How a Zeeman field on C3 polarizes the rest of acrylic acid

Acrylic acid, C₃H₄O₂, has the SMILES C=CC(=O)O, whose order numbers its heavy atoms. It is held planar, with these (y, z) in Å: C1 (0.29, −1.56), C2 (−0.46, −0.46), C3 (0.17, 0.88), O4 (1.36, 1.12), O5 (−0.77, 1.86), H on C1 (−0.14, −2.56), H on C1 (1.38, −1.49), H on O5 (−0.28, 2.71). The other hydrogens lie on the outer bisectors, with C–H = 1.09 Å. Ĥ is the Coulomb Hamiltonian of 6 π electrons (32 more are frozen) in 5 orbitals: π₁² π₂² π₃² of Hartree–Fock (RHF) in cc-pVDZ, and the 2 virtual π combinations closest to the STO-3G space. Its rounded integrals define a finite-basis problem, not the continuum one. Energies are in Eh, with totals counted from E(RHF) = −265.678 Eh. The Fock levels are π₁ −0.625 (48% on O5), π₂ −0.483 (44% each on O4 and O5), π₃ −0.398 (47% on C2), π₄ 0.185 (37% on C1) and π₅ 0.362. Percentages are uncertified weights of orbitals on atoms and, below, of vectors in excitations i → a of the RHF determinant (only the largest are listed).

ψ is the lowest of 50 ¹A′ states (in Cs), with energy E₀. Let O_b be the π spin S_z on atom b, in Löwdin-orthogonalized projections of the valence STO-3G functions. Adding −εO_a to Ĥ, where a is C3, changes ⟨O_b⟩ by εR_b to first order. Bound R_b, first when b is C1. Bounds are rounded outwards. Widths are taken from the printed bounds; other table entries, intermediate steps and diagnostics use unrounded values.

As an exception, the self-response's ratio to the uncoupled one comes from the printed numbers. Its range is rounded outwards.

R_b = 2⟨f|K⁻¹|g⟩, where K = Ĥ − E₀, and f and g are O_aψ and O_bψ, both triplets. An untimed diagonalization, then verified, supplies ψ and the gap in K ⪰ Δ for each symmetry in which f has a part:
symmetry | states | lowest state | Δ | f consists of | ‖f‖ | ‖g‖ | ⟨f, g⟩
³A′ | 45 | 80% π₃ → π₄ | 0.206 | 40% π₁ → π₅ and 34% π₁ → π₄ | 0.3792 | 0.4106 | 0.0014

For any x and y, with residuals r = f − Kx and s = g − Ky, J = ⟨f, y⟩ + ⟨x, s⟩ is off by ⟨r|K⁻¹|s⟩. As ‖2K⁻¹ − 1/Δ‖ ≤ 1/Δ, R_b lies in 2J + (⟨r, s⟩ ± ‖r‖‖s‖)/Δ (Barnsley–Robinson). With x = y = 0 this is (0.001399 ± 0.3792×0.4106)/0.206 ≈ [−0.75, 0.77]. Taking x = f/ω, with f's mean excitation energy ω = 0.404, and y likewise, gives 0.0188 + (0.006147 ± 0.1352×0.09233)/0.206 ≈ [−0.02, 0.11]. Later rows make J stationary in larger spaces: the span of O_cψ over all atoms c, or excitations of the determinant. Widths are relative to the uncertified R_b = 0.0531.
x and y | dimension | ms | 2J | centre shift | ± | R_b | relative width | R_a
x = y = 0 | 0 | 0.4 | 0 | 0.007 | 0.756 | [−0.75, 0.77] | 2860% | [0.00, 1.40]
x ∝ f, y ∝ g | 1 | 0.4 | 0.019 | 0.03 | 0.061 | [−0.02, 0.11] | 245% | [0.71, 0.89]
span of all O_cψ | 4 | 0.6 | 0.054 | −0.0018 | 0.0138 | [0.038, 0.066] | 53% | [0.789, 0.828]
singles | 6 | 0.4 | 0.038 | 0.038 | 0.327 | [−0.26, 0.41] | 1260% | [0.70, 1.16]
up to doubles | 24 | 0.4 | 0.035 | 0.045 | 0.311 | [−0.24, 0.40] | 1210% | [0.72, 1.14]
up to triples | 42 | 0.5 | 0.053042 | 0.000106 | 0.000185 | [0.05296, 0.05334] | 0.72% | [0.8006, 0.8024]

The 4 vectors made from the correlated ψ give an interval 23 times narrower than the 24 excitations of the determinant.

For all atoms, beside the uncertified sum over uncoupled RHF orbitals:
b | bonds from C3 | ⟨f, g⟩ | uncoupled | x ∝ f, y ∝ g | span of all O_cψ | up to triples | first of all the trial spaces to fix the sign
C3 | 0 | 0.1438 | 0.268 | [0.71, 0.89] | [0.789, 0.828] | [0.8006, 0.8024] | x ∝ f, y ∝ g
C2 | 1 | −0.0104 | −0.012 | [−0.19, 0.06] | [−0.066, −0.043] | [−0.05445, −0.05408] | span of all O_cψ
O4 | 1 | −0.1139 | −0.202 | [−0.84, −0.71] | [−0.801, −0.756] | [−0.77263, −0.77166] | x ∝ f, y ∝ g
O5 | 1 | −0.0209 | −0.043 | [−0.063, −0.012] | [−0.036, −0.019] | [−0.02868, −0.02783] | x ∝ f, y ∝ g
C1 | 2 | 0.0014 | −0.011 | [−0.02, 0.11] | [0.038, 0.066] | [0.05296, 0.05334] | span of all O_cψ

The signs provably alternate with the number of bonds. The uncoupled estimate has the wrong sign at C1. By the best bounds on R_a, the self-response is 2.98 to 3.00 times the uncoupled one.